Partition function of an Ising spin glass on a wheel of 8 spokes

Spins σ = ±1 on sites a to i have H = −ΣJσσ′ over 16 bonds.
J = 1: ab, ac, ad, ae, ag, ah, bc, bi, cd, fg, gh, hi
J = −1: af, ai, de, ef
Bound ln Z at kT = 2.

Bounds are rounded outwards (lower ones down, upper ones up), and the gaps between them come from the printed numbers.

As a trial state, keep only the tree ac, af, ah, bc, bi, cd, ef, gh. Correlations multiply along it, with t = tanh(1/2) = 0.4621, so the other bonds' J⟨σσ⟩ are: ab via c, t²; ad via c, t²; ae via f, t²; ag via h, t²; ai via cb, −t³; de via caf, −t⁴; fg via ah, −t³; hi via acb, t⁴. Gibbs–Bogoliubov adds (4t² − 2t³)/T to 9 ln 2 + 8 ln cosh(1/2), so ln Z ≥ 7.527. Retuning the tree's correlations gives 7.670, with ac moving most, to 0.79.

If a random tree contains each bond with probability ρ, then H is the mean of tree models with couplings J/ρ, and convexity bounds ln Z from above. With the two trees
ac, ad, ai, bi, de, ef, fg, gh
ab, ae, af, ag, ah, bc, cd, hi
equally likely, ln Z ≤ 9 ln 2 + 8 ln cosh(1) ≤ 9.709. Over all 2,205 spanning trees, ρ is the effective resistance: 47/105 on ab, ac, ad, ae, af, ag, ah, ai; 58/105 on bc, bi, cd, de, ef, fg, gh, hi. That gives 9.728.

Any n sites can hold Σρ ≤ n − 1, and within that limit the best ρ evens out |J|/ρ. The densest part is the whole graph, with Σ|J| = 16 for eight tree bonds. So ln Z ≤ 9 ln 2 + 8 ln cosh(1) ≤ 9.709, whatever the signs.

Splitting Z by the relative signs of some spins merges them into one, which feels the sum of their fields. Each line bounds one branch's ln Z with its own best ρ, after any constant ΣJσσ′/T among the merged spins.
a = i: field 2b + c + d + e − f + g + 2h; −1/2 + 8 ln 2 + 7 ln cosh(15/14) ≤ 8.4697
a = −i: field c + d + e − f + g; 1/2 + 8 ln 2 + 5 ln cosh(9/10) + 2 ln cosh(1/2) ≤ 8.0846
a = i = e: field 2b + c − 2f + g + 2h; 7 ln 2 + 3 ln cosh(7/6) + 2 ln cosh(1) + ln cosh(1/2) ≤ 7.5380
a = i = −e: field 2b + c + 2d + g + 2h; −1 + 7 ln 2 + 3 ln cosh(7/6) + 2 ln cosh(1) + ln cosh(1/2) ≤ 6.5380
a = −i = e: field c − 2f + g; 1 + 7 ln 2 + 2 ln cosh(1) + 4 ln cosh(1/2) ≤ 7.2001
a = −i = −e: field c + 2d + g; 7 ln 2 + 2 ln cosh(1) + 4 ln cosh(1/2) ≤ 6.2001
a = i = e = g: field 2b + c − f + 3h; 1/2 + 6 ln 2 + ln cosh(3/2) + 2 ln cosh(1) + 2 ln cosh(1/2) ≤ 6.623
a = i = e = −g: field 2b + c − 3f + h; −1/2 + 6 ln 2 + ln cosh(3/2) + 2 ln cosh(1) + 2 ln cosh(1/2) ≤ 5.623
a = i = −e = g: field 2b + c + 2d + f + 3h; −1/2 + 6 ln 2 + ln cosh(3/2) + 3 ln cosh(7/6) + ln cosh(1/2) ≤ 6.333
a = i = −e = −g: field 2b + c + 2d − f + h; −3/2 + 6 ln 2 + 3 ln cosh(7/6) + 2 ln cosh(1/2) ≤ 4.598
a = −i = e = g: field c − f + h; 3/2 + 6 ln 2 + 5 ln cosh(1/2) ≤ 6.260
a = −i = e = −g: field c − 3f − h; 1/2 + 6 ln 2 + ln cosh(3/2) + 4 ln cosh(1/2) ≤ 5.995
a = −i = −e = g: field c + 2d + f + h; 1/2 + 6 ln 2 + 2 ln cosh(1) + 3 ln cosh(1/2) ≤ 5.887
a = −i = −e = −g: field c + 2d − f − h; −1/2 + 6 ln 2 + 2 ln cosh(1) + 3 ln cosh(1/2) ≤ 4.887
The table sums Z over these branches and those of further splits, giving each its own retuned tree for the lower bound. The spins are picked greedily for the upper bound, in an untimed search. Gaps are relative to ln Z − 9 ln 2, which by enumeration is 1.762.
spins merged | ln Z ≥ | ln Z ≤ | gap | time
ai | 7.800 | 8.989 | 67% | 0.07 s
aie | 7.946 | 8.390 | 25% | 0.1 s
aieg | 7.984 | 8.042 | 3.3% | 0.1 s
aiegc | 7.999 | 8.000 | 0.057% | 0.03 s

Of eight rings of 3 bonds, abi, ade, afg and ahi are frustrated; of eight rings of 4 bonds, acbi, acde, adef, aefg, afgh and aghi are frustrated. Enumeration gives the levels −10 (×4), −8 (×14), −6 (×36), −4 (×72), … and ln Z = 8.000. Bethe's choice ρ = 1 gives 8.160, which the bounds already show to be too high. At other temperatures, without branching, ln Z is bounded as follows.
T | tree ≥ | exact | reweighted ≤
8 | 6.30 | 6.36 | 6.49
4 | 6.55 | 6.72 | 7.20
1 | 11.71 | 11.91 | 16.84
1/2 | 21.42 | 21.45 | 32.70